A moment bootstrap for the extended Hubbard model on the chain at n = 1

Spin-½ electrons move on an infinite one-dimensional lattice. The bonds are j–(j+1). Each site has two bonds.

  H = Σ_bonds [−t T_ij + V q_i q_j] + Σ_sites (U/2) q_i²,

with T_ij = Σ_σ (c†_iσ c_jσ + h.c.) and q_i = n_i − 1. Here t = 1, V = 2 and U = 16. There is n = 1 electron per site, and e is the ground-state energy per site. Which families of operators raise the lower bound on e most?

Bounds on e are rounded outwards (lower ones down, upper ones up). Gaps and percentages come from the rounded bounds.

For any operators O_a, the matrix ⟨O_a† O_b⟩ is positive semidefinite. The expectation values (moments) of a ground state averaged over the symmetries of H, particle–hole included, obey this. So the least energy of all symmetric moments that do, and that have the given density, is a lower bound, which a sum of squares certifies. The equation of motion
  [c_1↑, H] = −[c_0↑ + c_2↑] + 16(n_1↓ − ½) c_1↑ + 2 [q_0 + q_2] c_1↑
suggests which O to try.

Positive density matrices on single bonds, kept throughout, give e ≥ −0.60556. At that optimum the amplitudes g = ⟨c†_i↑ c_j↑⟩ around a site have Σg² = 2 × 0.2774² ≈ 0.154, within Pauli's limit ⟨n↑⟩(1 − ⟨n↑⟩) = 0.500 × 0.500 ≈ 0.250. Operators are taken from windows: those of radius 0 to 10, counted in bonds, around the sites 0 1 2 3 4 5 6 7 hold 8, 10, 12, 14, …, 26 and 28 sites. Taking as O every c_i and c†_i in the largest window gains nothing at this precision. That optimum has Σg² = 2 × 0.2773² ≈ 0.154. The site is empty, spin up, spin down or doubly occupied with probabilities 0.042, 0.458, 0.458 and 0.042, for which Cauchy–Schwarz allows 0.458(√0.042 + √0.042)² ≈ 0.077, so no state has these moments. Adding b_iσ = (2n_i,−σ − 1)c_iσ gives −0.30972.

Upper bounds come from trial states. Uncorrelated sites, filled at random so as to minimize just the on-site terms, have energy 0. A Hartree–Fock state in a doubled cell (local spins up to 0.49, hardly any net spin) gives e ≤ −0.14202. Matrix-product states of bond dimension 16, 40 and 100 give e ≤ −0.19368, −0.19380 and −0.19382. A gap is the distance from a lower bound to −0.19382, relative to the energy 0.19382 gained over the uncorrelated sites.

Each round now tries every remaining family and keeps the best. One-site operators fill the window of radius 7, and the others that of radius 6, which has 19 bonds. Here a pair i, j is a bond; a triple i, j, k is any three connected sites; l is two bonds from i; S is the spin. Adjoints and all spin components are included. The 4-site ρ is the density matrix of the sites 0 1 2 3. A ground state also has ⟨[H, O]⟩ = 0, which is tried for number-conserving O of low degree whose equation needs no new moments. Each entry is the rise of the rounded lower bound, in percent of the distance 0.11590 from −0.30972 to the upper bound, and 0 stands for anything under 0.05.
family | new moments at first | round 1 | round 2 | round 3 | round 4
{n_i, n_i², S_i, c†_i c_j} | 150 | 34.7 | 1.2 | 0.6 | 0.1
{c_i c_i, c_i c_j} | 56 | 0 | 0 | 0 | 0.1
q_i c_j | 72 | 41.4 | 0.3 | 0 | 0.1
S_i c_j | 98 | 62.0 | 2.5 | kept | kept
c†_i c_j c_j | 72 | 2.8 | 0.5 | 0.1 | 0.1
S_i S_j | 53 | 0 | 0 | 0 | 0
q_i q_j | 19 | 0 | 0 | 0 | 0
c†_i c_j c_k | 363 | 7.2 | 0.5 | 1.6 | 0.3
S_i c_l | 99 | 10.0 | 1.2 | 3.9 | kept
4-site ρ | 252 | 84.5 | kept | kept | kept
⟨[H, O]⟩ = 0 | 0 | no equations | 0 | 0 | 0
Once S_i c_j is in, the gain from S_i c_l grows from 1.2% to 3.9%. Once S_i c_j is in, the gain from c†_i c_j c_k grows from 0.5% to 1.6%. Most of what S_i c_j offered in round 1 is also supplied by 4-site ρ. Most of what q_i c_j offered in round 1 is also supplied by 4-site ρ.

In the ladder each row adds to those above it. The last columns are some uncertified means at one optimum. Sums and limits use their unrounded values.
added | moments | largest matrix | seconds for this solve alone | lower bound | gap | q_i² | T_ij | q_i q_j | S_i·S_j | Σg² | its Cauchy–Schwarz limit
bonds only | 7 | 4 | <0.1 | −0.60556 | 212% | 0.084 | 1.109 | −0.084 | −0.687 | 0.154 | 0.077
c_i | 20 | 28 | <0.1 | −0.60556 | 212% | 0.084 | 1.109 | −0.084 | −0.687 | 0.154 | 0.077
b_i | 46 | 56 | <0.1 | −0.30972 | 60% | 0.045 | 0.579 | −0.045 | −0.455 | 0.042 | 0.043
4-site ρ | 298 | 56 | 0.2 | −0.21174 | 9.2% | 0.029 | 0.417 | −0.015 | −0.481 | 0.022 | 0.028
S_i c_j | 386 | 94 | 0.3 | −0.20886 | 7.8% | 0.028 | 0.408 | −0.014 | −0.479 | 0.021 | 0.028
S_i c_l | 539 | 130 | 0.7 | −0.20430 | 5.4% | 0.028 | 0.401 | −0.014 | −0.461 | 0.020 | 0.027
c†_i c_j c_k | 1161 | 238 | 5 | −0.20395 | 5.2% | 0.028 | 0.400 | −0.014 | −0.460 | 0.020 | 0.027
all the others at once | 1981 | 314 | 14 | −0.19692 | 1.6% | 0.027 | 0.388 | −0.013 | −0.433 | 0.019 | 0.027
A spin with two neighbours has Σ_j S_i·S_j ≥ −1. In the row 'c_i', a site holds a spin with probability 0.916, which allows −0.916, yet the sum is −1.374. The later rows respect this to 0.01.

From the bound −0.20395 after round 4, leaving out 4-site ρ costs 0.02838; S_i c_j costs 0.00604; c_i costs 0.00425; S_i c_l costs 0.00302; b_i costs 0.00300; c†_i c_j c_k costs 0.00035.

The gap 0.00310 of the best bound splits among the terms of H by the difference of their uncertified means:
term | coefficient per site | mean in the bound | in the best trial state | part of the gap
q_i² | 8 | 0.02726 | 0.02649 | −0.0062
T_ij | −1 | 0.38816 | 0.37960 | 0.0086
q_i q_j | 2 | −0.01343 | −0.01308 | 0.0007

Result: −0.19692 ≤ e ≤ −0.19382, a gap of 1.6%. The best mean-field energy found, −0.14202, is too high by 0.05180 to 0.05490.